The hyperfine ground state of a donor with 21 nuclei

A spin 1/2, S₁, has H = Σ A S₁·I (model values, MHz) with 1 × ⁷⁵As (I = 3/2, A = 50), 2 × ²⁹Si (I = 1/2, A = 30), 6 × ²⁹Si (I = 1/2, A = 20), 6 × ²⁹Si (I = 1/2, A = 12) and 6 × ²⁹Si (I = 1/2, A = 1). Bound the lowest energy E₀.

Bounds are rounded outwards (lower ones down, upper ones up), term by term in the sums for δ. Errors come from the printed bounds.

E₀ is at least the sum of the minima of H's parts, and for spins a ≤ b a dot product lies between −a(b+1) and ab. Nucleus by nucleus, E₀ ≥ −50×(1/2)×(3/2 + 1) − 2×30×(1/2)×(1/2 + 1) − 6×20×(1/2)×(1/2 + 1) − 6×12×(1/2)×(1/2 + 1) − 6×1×(1/2)×(1/2 + 1) = −256.

Call the groups' total spins S₂ to S₆. A star of bonds has no sign problem, so by Perron–Frobenius the ground state has each at its largest size, K = 3/2 for S₂, 2×1/2 = 1 for S₃, 6×1/2 = 3 for S₄, 6×1/2 = 3 for S₅ and 6×1/2 = 3 for S₆. Lieb–Mattis gives its total spin, S = |3/2 + 1 + 3 + 3 + 3 − 1/2| = 11. The collinear state gives E₀ ≤ −(1/2)×(50×3/2 + 30×1 + 20×3 + 12×3 + 1×3) = −102, and group by group E₀ ≥ −50×(1/2)×(3/2 + 1) − 30×(1/2)×(1 + 1) − 20×(1/2)×(3 + 1) − 12×(1/2)×(3 + 1) − 1×(1/2)×(3 + 1) = −158.5.

Slice the couplings into nested layers, each with one coupling to a sum of spins S(…):
  20 S₁·S₂ ≥ −20×(1/2)×(3/2 + 1) = −25
  10 S₁·S(2,3) ≥ −10×(1/2)×(5/2 + 1) = −17.5
  8 S₁·S(2,3,4) ≥ −8×(1/2)×(11/2 + 1) = −26
  11 S₁·S(2,3,4,5) ≥ −11×(1/2)×(17/2 + 1) = −52.25
  S₁·S(2…6) ≥ −1×(1/2)×(23/2 + 1) = −6.25
So E₀ ≥ −127.

For spin 1/2 and A > 0 the ground state has every group up and the central spin down, mixed with single flip-flops. Its energy is −ΣAK/2 − δ, where the secular equation reads δ = Σ A²K/(2ΣAK + 2δ − A). Here 2ΣAK = 408 and A²K = 50²×3/2 = 3750, 30²×1 = 900, 20²×3 = 1200, 12²×3 = 432, 1²×3 = 3. The right side falls with δ, so upper and lower bounds alternate, starting from half the largest A:
  δ ≤ 25 gives δ ≥ 3750/408 + 900/428 + 1200/438 + 432/446 + 3/457 ≥ 9.19 + 2.1 + 2.73 + 0.96 + 0.006 = 14.986
  δ ≥ 14.986 gives δ ≤ 3750/387.972 + 900/407.972 + 1200/417.972 + 432/425.972 + 3/436.972 ≤ 9.67 + 2.21 + 2.88 + 1.02 + 0.007 = 15.787
  δ ≤ 15.787 gives δ ≥ 3750/389.574 + 900/409.574 + 1200/419.574 + 432/427.574 + 3/438.574 ≥ 9.625 + 2.197 + 2.86 + 1.01 + 0.006 = 15.698
  δ ≥ 15.698 gives δ ≤ 3750/389.396 + 900/409.396 + 1200/419.396 + 432/427.396 + 3/438.396 ≤ 9.631 + 2.199 + 2.862 + 1.011 + 0.007 = 15.71
So E₀ ≥ −(408/4 + 15.71) = −117.71, and E₀ ≤ −117.698.

From above, couple spins of sizes a and b to c (a ⊗ b → c), step by step. In a coupled state Sᵢ acts as gᵢS(X) (projection theorem), with g = 1 at first. Joining X to Y adds the energy G times the product S(X)·S(Y), where G = Σ A gᵢgⱼ over the bonds between them:
  Align S(2,3,4) to 11/2: g = 2/11 for spin 1, 3/11 for spin 3/2 and 6/11 for spin 3.
  Align S(5,6) to 6: g = 1/2.
  S₁ with S(2,3,4), 1/2 ⊗ 11/2 → 5: product (30 − 0.75 − 35.75)/2 = −3.25, G = 50×(3/11) + 30×(2/11) + 20×(6/11) = 30, energy −97.5; g scales by (0.75 − 3.25)/30 = −1/12 and 13/12.
  S(1,2,3,4) with S(5,6), 5 ⊗ 6 → 11: product (132 − 30 − 42)/2 = 30, G = 12×(−1/12)×(1/2) + 1×(−1/12)×(1/2) = −13/24, energy −16.25.
So E₀ ≤ −97.5 − 16.25 = −113.75, with S = 11.

Diagonalizing 6 states certifies −117.7069 ≤ E₀ ≤ −117.7068 MHz. Measured from the upper end, and relative to the 15.7068 that it gains below the collinear state, the errors are 880% for nuclei, 260% for groups, 59% for layers, 0.020% for δ's lower bound on E₀ and 25% for the coupled state. At total Sᶻ = 11, ⟨Sᶻ⟩ ≈ −0.427 for S₁, 1.454 for S₂, 0.990 for S₃, 2.987 for S₄, 2.996 for S₅ and 3.000 for S₆.